From density inequalities to an energy bound: No⁹⁺

The nobelium ion No⁹⁺ has 93 electrons and a fixed nucleus, with H = Σᵢ(−½∇ᵢ² − 102/rᵢ) + W (continuum, nonrelativistic, atomic units), where W sums 1/rᵢⱼ over 4278 pairs. A state with density ρ has kinetic energy T ≥ K∫ρ^(5/3) with K = 2.235 (Lieb–Thirring, with Frank, Hundertmark, Jex and Nam's constant), and ⟨W⟩ ≥ D(ρ) − C∫ρ^(4/3) with C = 1.68 (Lieb–Oxford), where D is the Hartree energy. Use them to bound No⁹⁺'s lowest energy E.

Bounds are rounded outwards (lower ones down, upper ones up). Gaps and percentages come from the printed numbers.

The Hartree–Fock determinant [Xe] 4f¹⁴ 5d¹⁰ 5f¹³ 6s² ²F° gives E ≤ −32767. It has T = 32768 against K∫ρ^(5/3) = 24419, and a repulsion 508 below its Hartree energy against the allowance C∫ρ^(4/3) = 1115 (ρ spherically averaged). So Lieb–Thirring gives away 8349, or 25% of T, and Lieb–Oxford 607.

Without W, Lieb–Thirring gives E ≥ −1.471 × 102² × 93^(1/3) ≥ −69339, where the exact shells give −102²(2/2 + 8/8 + 18/18 + 32/32 + 33/50) ≥ −48483. To keep W, use D(ρ) ≥ ∫Vρ − D(σ), which drops D(ρ − σ) ≥ 0. Here σ is a sum of Gaussians of charges q and radii a, with the potential V = Σq erf(r/a)/r. Then E ≥ 93μ − D(σ) + ∫min[Kρ^(5/3) − Cρ^(4/3) − (102/r − V + μ)ρ], minimized over ρ at each point. With (q, a) = (2.2, 0.0092), (12, 0.044), (34, 0.14), (44, 0.44) and μ = −7.8, E ≥ −49457. That is still 974 below the bare shells.

Instead, apply Lieb–Thirring only to a share ε of T, just to tame the concave term, and keep the rest exact. As f(ρ) = εKρ^(5/3) − Cρ^(4/3) ≥ −C²ρ/(4εK), that costs about εT + 93C²/(4εK) = 32768ε + 29.4/ε, which suggests ε ≈ 0.030. The full bound is best at ε = 0.029, which leaves 93 electrons in h = −0.4855∇² − 102/r + V − C²/(0.116K), a shift of about 10.9. Then (q, a) = (1.2, 0.0084), (5.1, 0.033), (14.6, 0.087), (35.5, 0.23), (35.7, 0.68) gives D(σ) ≤ 12315.20 (the unrounded sum of self-energies near 68.4, 314, 977, 2186, 748 and cross terms near 203, 226, 209, 71.1, 903, 879, 302, 2378, 858, 1992) and, per electron, the lower bounds 1s² −4693.32, 2s² −839.00, 2p⁶ −814.08, 3s² −228.50, 3p⁶ −216.19, 3d¹⁰ −193.22, 4s² −71.31, 4p⁶ −65.49, 4d¹⁰ −54.62, 4f¹⁴ −39.49, 5s² −27.64, 5p⁶ −25.25, 5d¹⁰ −20.99, 6s² −16.62, 5f¹³ −15.91, so E ≥ −21926.83 − 12315.20 ≥ −34243.

A better line under f is a tangent to its convex envelope g, taken at the local value of σ: f(ρ) ≥ g(σ) + g′(σ)(ρ − σ). For ε = 0.043, g = f above ρ = (C/(2εK))³ = 668, where the determinant has about 24 electrons. Now h = −0.4785∇² − 102/r + V + g′(σ), with (q, a) = (0.16, 0.0044), (1.2, 0.01), (5.3, 0.035), (14.7, 0.089), (35.2, 0.23), (35.7, 0.67). The tables give its terms at a few radii (adding V's parts as rounded), and then its filled levels beside the unscreened ones.

r | σ | V | g′(σ)
0.01 | 106000 | 16 + 101 + 166 + 186 + 173 + 60 = 702 | 253
0.03 | 14500 | 5 + 40 + 137 + 180 + 172 + 60 = 594 | 40.6
0.1 | 1520 | 2 + 12 + 53 + 131 + 162 + 60 = 420 | −4.58
0.3 | 112 | 0.5 + 4.0 + 17.7 + 49.0 + 109.7 + 56.3 = 237.2 | −7.34
1 | 2.3 | 0.2 + 1.2 + 5.3 + 14.7 + 35.2 + 34.5 = 91.1 | −7.34
3 | under 0.001 | 0.05 + 0.40 + 1.77 + 4.90 + 11.73 + 11.90 = 30.75 | −7.34

subshell | electrons | −102²/(1.914n²) | determinant's orbital energy | level ≥
1s | 2 | −5436 | −4607 | −4526.27
2s | 2 | −1359 | −827 | −815.32
2p | 6 | −1359 | −802 | −793.57
3s | 2 | −604 | −222 | −221.56
3p | 6 | −604 | −209 | −210.46
3d | 10 | −604 | −187 | −189.28
4s | 2 | −340 | −63.8 | −66.67
4p | 6 | −340 | −57.8 | −61.22
4d | 10 | −340 | −46.7 | −50.83
4f | 14 | −340 | −31.1 | −36.20
5s | 2 | −217 | −18.3 | −23.61
5p | 6 | −217 | −15.7 | −21.34
5d | 10 | −217 | −11.2 | −17.22
6s | 2 | −151 | −5.88 | −12.94
6p | 6 | −151 | empty | −12.24
5f | 7 | −217 | −5.63 | −12.24

With D(σ) ≤ 12456.81 (the unrounded sum of self-energies near 2.32, 57.4, 320, 969, 2149, 759 and cross terms near 19.8, 27.1, 29.8, 27.6, 9.62, 197, 222, 207, 72.1, 919, 905, 318, 2367, 876, 2002) and ∫[σg′(σ) − g(σ)] ≤ 402.02, E ≥ −21091.50 − 12456.81 − 402.02 ≥ −33951. Other shares, with σ refitted, give:

ε | constant shift: E ≥ | tangent: E ≥ | gain
0.01 | −35528 | −35518 | 10
0.02 | −34392 | −34306 | 86
0.09 | −35783 | −34213 | 1570
0.2 | −40479 | −35208 | 5271

Evaluating each step in the determinant splits the gap (uncertified):

step | constant, ε = 0.029 | tangent, ε = 0.043
Lieb–Oxford | 607 | 607
Lieb–Thirring on εT | 242 | 359
replacing f by a line | 605 | 202
D(ρ − σ) | 2 | 3
the rest (orbital relaxation, mesh and rounding) | 20 | 13

The pointwise, constant and tangent bounds miss the determinant by 51%, 4.5% and 3.6% of its energy. In the last, Lieb–Oxford causes 51% of the gap. The bound −33951 closes 92% of the bare shells' gap. Onsager's smearing, which needs no share of T, gives the best bound, E ≥ −33261. The pointwise, constant and tangent bounds took 1, 2 and 12 seconds, but the constant one started from the σ of Onsager's bound, which took 10.